The magnetization curve of a spin-½ Heisenberg strip with four sites, two triangles and one pendant spin per cell

Each cell n ∈ ℤ has spins aₙ, bₙ, cₙ and dₙ of length ½ (ħ = 1), and

H = H₀ − h Sᶻ_total, with H₀ = Σₙ [aₙ·bₙ + aₙ·cₙ + aₙ·dₙ + cₙ·aₙ₊₁ + dₙ·aₙ₊₁ + cₙ·dₙ].

Bound M, the ground state's Sᶻ per cell, for h ≥ 0.

Bounds on energies, M and h are rounded outwards (lower ones down, upper ones up). Widths come from the printed bounds.

Let e(h) be the ground-state energy per cell. At h = 2.1, the translates of

K = a₁·b₁ + a₁·c₁ + a₁·d₁ + c₁·a₂ + d₁·a₂ + c₁·d₁ − aᶻ₁ − 1.1 aᶻ₂ − 2.1 bᶻ₁ − 2.1 cᶻ₁ − 2.1 dᶻ₁

add up to H. The lowest sectors of K begin at −1.193 for total Sᶻ = −½ (10 states), −3.6264 for ½ (10), −3.624 for 3/2 (5) and −2.7 for 5/2 (1). So e(2.1) ≥ −3.627.

Below, L ≤ e comes in the same way from clusters of up to ten spins, with the best added operator that cancels between translates. These are separate certificates, which are not printed, and L(2.1) = −3.5675 improves on the bound from K. A matrix-product state with ⟨H₀⟩ ≤ ε and magnetization m (both rounded safely) gives e ≤ U = ε − hm, rounded up. Reversing all spins shows that M ≥ 0 for h > 0. A ground state at h is a trial state at h′, so (h′ − h)M ≤ U(h) − L(h′), and the best h′ on each side gives the last column. A cluster certificate proves M = 2 for h > 3.415.

h | ε | m | U | L | proved M
0 | −1.49999 | 0 | −1.49999 | −1.50001 | within ±0.90
0.3 | −1.4635 | 1 | −1.7635 | −1.7678 | 0.87 to 1.01
0.6 | −1.4635 | 1 | −2.0635 | −2.0672 | 0.985 to 1.003
0.9 | −1.4635 | 1 | −2.3635 | −2.3671 | 0.992 to 1.004
1.2 | −1.4635 | 1 | −2.6635 | −2.6671 | 0.9952 to 1.0045
1.5 | −1.4635 | 1 | −2.9635 | −2.967 | 0.996 to 1.007
1.8 | −1.4635 | 1 | −3.2635 | −3.2671 | 0.997 to 1.010
2.1 | −1.4635 | 1 | −3.5635 | −3.5675 | 0.997 to 1.020
2.4 | −1.4635 | 1 | −3.8635 | −3.8695 | 0.99 to 1.29
2.7 | −0.6783 | 1.3109 | −4.2177 | −4.248 | 1.16 to 1.48
3 | −0.1494 | 1.4965 | −4.6389 | −4.659 | 1.30 to 1.68
3.3 | 0.6061 | 1.7352 | −5.12 | −5.141 | 1.53 to 1.94
3.6 | 1.5 | 2 | −5.7 | −5.7 | 2

The trial energy −1.4635 − h exceeds L(0.3) by at most 0.0043 and L(2.4) by at most 0.006, so 1 − 0.0043/(h − 0.3) ≤ M ≤ 1 + 0.006/(2.4 − h) in between. For 0.825 ≤ h ≤ 1.875, this keeps M within 0.991 to 1.012, where 1 is 1/2 of saturation. The trial state at h = 0.3 has, averaged over n, ⟨aᶻₙ⟩ = −0.338, ⟨bᶻₙ⟩ = 0.461, ⟨cᶻₙ⟩ = 0.438, ⟨dᶻₙ⟩ = 0.438, ⟨aₙ·bₙ⟩ = −0.367, ⟨aₙ·cₙ⟩ = −0.337, ⟨aₙ·dₙ⟩ = −0.337, ⟨cₙ·aₙ₊₁⟩ = −0.337, ⟨dₙ·aₙ₊₁⟩ = −0.337 and ⟨cₙ·dₙ⟩ = 0.250.

At h = 1.5, the rows 0.3 and 2.1 give (−1.7678 + 2.9635)/1.2 ≤ M ≤ (−2.9635 + 3.5675)/0.6. That interval depends on the cluster (a run of sites in the order a₁, b₁, c₁, d₁, a₂, …) as follows.

best of up to three clusters of each length, by the sum of both L | L(0.3) | L(2.1) | M(1.5) | width, as a part of saturation | time
a₁…a₂ | −2.15301 | −3.627 | 0.67 to 1.11 | 22% | 0.1 s
c₁…d₂ | −1.821 | −3.8 | 0.95 to 1.40 | 23% | 0.07 s
c₁…a₃ | −1.794 | −3.59 | 0.974 to 1.045 | 3.6% | 0.2 s
a₁…d₂ | −1.789 | −3.589 | 0.978 to 1.043 | 3.3% | 0.4 s
a₁…a₃ | −1.773 | −3.5684 | 0.992 to 1.009 | 0.85% | 1 s
first table (up to 10 spins) | −1.7678 | −3.5675 | 0.996 to 1.007 | 0.55% | 7 s

The rounded table can't prove an exactly flat plateau, but it limits how wide one can be. A state of magnetization M has ⟨H₀⟩ ≥ L + hM for every row of the first table. To be a ground state it must lie at or below every trial energy, which is possible only between the fields listed here for chosen values of M.

M | ⟨H₀⟩ ≥ | lowest h | highest h
0 | −1.50001 | 0 | (−1.4635 + 1.50001)/1 ≤ 0.04
1 | −1.467 | (−1.467 + 1.49999)/1 ≥ 0.03 | (−0.6783 + 1.467)/(1.3109 − 1) ≤ 2.54